Spin-3/2 Ising model on the NbO net, with J₁, J₂ and D

The infinite NbO net consists of the integer points (x, y, z) with one or two odd coordinates, with metric R² = x² + y² + z². Each site has a doubled spin S = ±1 or ±3, and H = Σ J SᵢSⱼ + Σ D Sᵢ², counting each pair once, with couplings labelled by symmetry class.

class | R² | example | pairs per site
1 | 1 | (1,0,0) to (1,1,0) | 2
2 | 2 | (1,0,0) to (0,1,0) | 4

Bound the ground-state energy per site, E₀, for (J₁, J₂, D) = (3, 1, 5), (−3, 2, 5), (−5, 5, −2) and (−12, 2, 15).

With spatial averages Q = ⟨S²⟩ and C = ⟨SᵢSⱼ⟩, the energy per site is E = 2J₁C₁ + 4J₂C₂ + DQ. An inequality that holds in every state of a small cluster can be averaged over all the cluster's symmetry images. That makes it a linear constraint on these moments in any configuration, periodic or not. Below, a, b, c, … are the values on a cluster's sites, in order, and brackets give the classes of their pairs. Each step adds a constraint that the last optimum violates, and minimizes E again. The steps were picked from a wider search, with the final certificate known.

For (3, 1, 5), E = 5Q + 6C₁ + 4C₂. Term by term, E ≥ −85 at the moments (Q, C₁, C₂) = (1, −9, −9).
On the pair a (1,0,0), b (1,1,0) [in class 1], ⟨(a+b)²⟩ = 2Q + 2C₁, so L₁ = Q + C₁ ≥ 0. It was −8 at the last optimum; now linear programming gives E ≥ −45 at (9, −9, −9).
On the right triangle a (1,0,0), b (0,1,0), c (1,1,0) [ac, bc in class 1; ab in 2], ⟨(a+b+c)²⟩ = 3Q + 4C₁ + 2C₂ ≥ 1, as the sum is odd, so L₂ = −1 + 3Q + 4C₁ + 2C₂ ≥ 0. It was −28; now E ≥ −7 at (1, 4, −9).
On (1,0,0), (0,1,0) [in class 2], ⟨(a+b)²⟩ = 2Q + 2C₂, so L₃ = Q + C₂ ≥ 0. It was −8; now E ≥ −3 at (9, −2, −9).
On (1,0,0), (0,1,0), (0,0,1) [all pairs in class 2], (a+b+c)² ≥ 1 gives L₄ = −1 + 3Q + 6C₂ ≥ 0. It was −28; now E ≥ 5/3 at (1, −1/3, −1/3).
The certificate is E − 5/3 = (3/2)L₂ + (1/6)L₄, in which no term is negative. From above, a search of periodic cells suggests S = −3 at (0,0,1); S = +3 at (0,1,0); otherwise S = +1, with periods (1,1,1), (1,−1,1), (−1,1,1) (3-site cell). Per cell SᵢSⱼ sums to −18 over 6 and −36 over 12 pairs, and the moments are (19/3, −3, −3), so E₀ = 5/3.
Relative to the ordering energy (a uniformly random configuration’s energy minus this one’s), 25 − 5/3 = 70/3, the gap went 371%, 200%, 37%, 20%, 0, and dropping one constraint reopens it to 120% (L₂) or 20% (L₄). In this structure (0,1,0) and its periodic copies can each change at no cost, and no two share a term, so the residual entropy is at least (1/3) ln 2 per site.

For (−3, 2, 5), E = 5Q − 6C₁ + 8C₂. With L₁ to L₄, E ≥ −155/3 at (1, 9, −1/3).
On the sites of L₂, (a+b−c)² ≥ 1 gives L₅ = −1 + 3Q − 4C₁ + 2C₂ ≥ 0. It was −104/3; now E ≥ −47/3 at (9, 13/3, −13/3).
On the sites of L₄, ab + ac + bc ≥ −9 in all 4³ states, so L₆ = 3 + C₂ ≥ 0. It was −4/3; now E ≥ −31/3 at (19/3, 3, −3).
The certificate is E + 31/3 = (1/6)L₄ + (3/2)L₅ + 4L₆. Take S = −1 at (0,0,1); S = +1 at (1,1,0); S = −3 at (0,1,0), (0,1,1); otherwise S = +3, with periods (2,0,0), (0,2,0), (0,0,2) (6-site cell). Per cell SᵢSⱼ sums to 36 over 12 and −72 over 24 pairs, which matches the optimum, so E₀ = −31/3.
Relative to the ordering energy, 25 + 31/3 = 106/3, the gap went 117%, 15%, 0, and dropping one constraint reopens it to 4.7% (L₄), 117% (L₅) or 15% (L₆). For general couplings the multipliers are (3J₁ + 2D)/6 on L₄, −J₁/2 on L₅ and 4J₂ − 2J₁ − 2D on L₆. Varying J₂ alone, the proof holds for J₂ ≥ 1.

For (−5, 5, −2), E = −2Q − 10C₁ + 20C₂. With L₁ to L₆, E ≥ −128 at (9, 5, −3).
On the sites of L₂, ab − ac − bc ≥ −9 in all 4³ states, so L₇ = 9 − 2C₁ + C₂ ≥ 0. It was −4; now E ≥ −108 at (9, 3, −3).
The certificate is E + 108 = 15L₆ + 5L₇ + 2(9 − Q). Take S = +3 at (0,0,1), (0,1,1); otherwise S = −3, with periods (2,0,0), (0,2,0), (0,0,2) (6-site cell). Per cell SᵢSⱼ sums to 36 over 12 and −72 over 24 pairs, which matches the optimum, so E₀ = −108.
Relative to the ordering energy, −10 + 108 = 98, the gap went 20%, 0, and dropping one constraint reopens it to 20% (L₆) or 20% (L₇). The simpler choice of S = +3 where x + y ≡ 0 mod 2; otherwise S = −3 (3-site cell) has moments (9, −3, −3), so the certificate's nonzero term is L₇ = 12, and it lies 5·12 = 60 above the lower bound.

For (−12, 2, 15), E = 15Q − 24C₁ + 8C₂. With L₁ to L₇, E ≥ −49 at (19/3, 9, 9).
On the sites of L₁, ⟨(a−b)²⟩ = 2Q − 2C₁, so L₈ = Q − C₁ ≥ 0. It was −8/3; now E ≥ −83/3 at (19/3, 19/3, 11/3).
On the sites of L₂, (2a+2b−3c)² ≥ 1 gives L₉ = −1 + 17Q − 24C₁ + 8C₂ ≥ 0. It was −16; now E ≥ −137/9 at (73/9, 73/9, 65/9).
On the sites of L₂, 3a² + 3b² + 9c² + 8ab − 12ac − 12bc ≥ −9 in all 4³ states, so L₁₀ = 9 + 15Q − 24C₁ + 8C₂ ≥ 0. It was −56/9; now E ≥ −9 at (5, 5, 9/2).
The certificate is E + 9 = L₁₀. Take S = −3 everywhere. Per cell SᵢSⱼ sums to 54 over 6 and 108 over 12 pairs, and the moments are (9, 9, 9), so E₀ = −9.
Relative to the ordering energy, 75 + 9 = 84, the gap went 48%, 22%, 7.4%, 0, and dropping one constraint reopens it to 7.4% (L₁₀).

The searches whose results were kept took 0.2 s.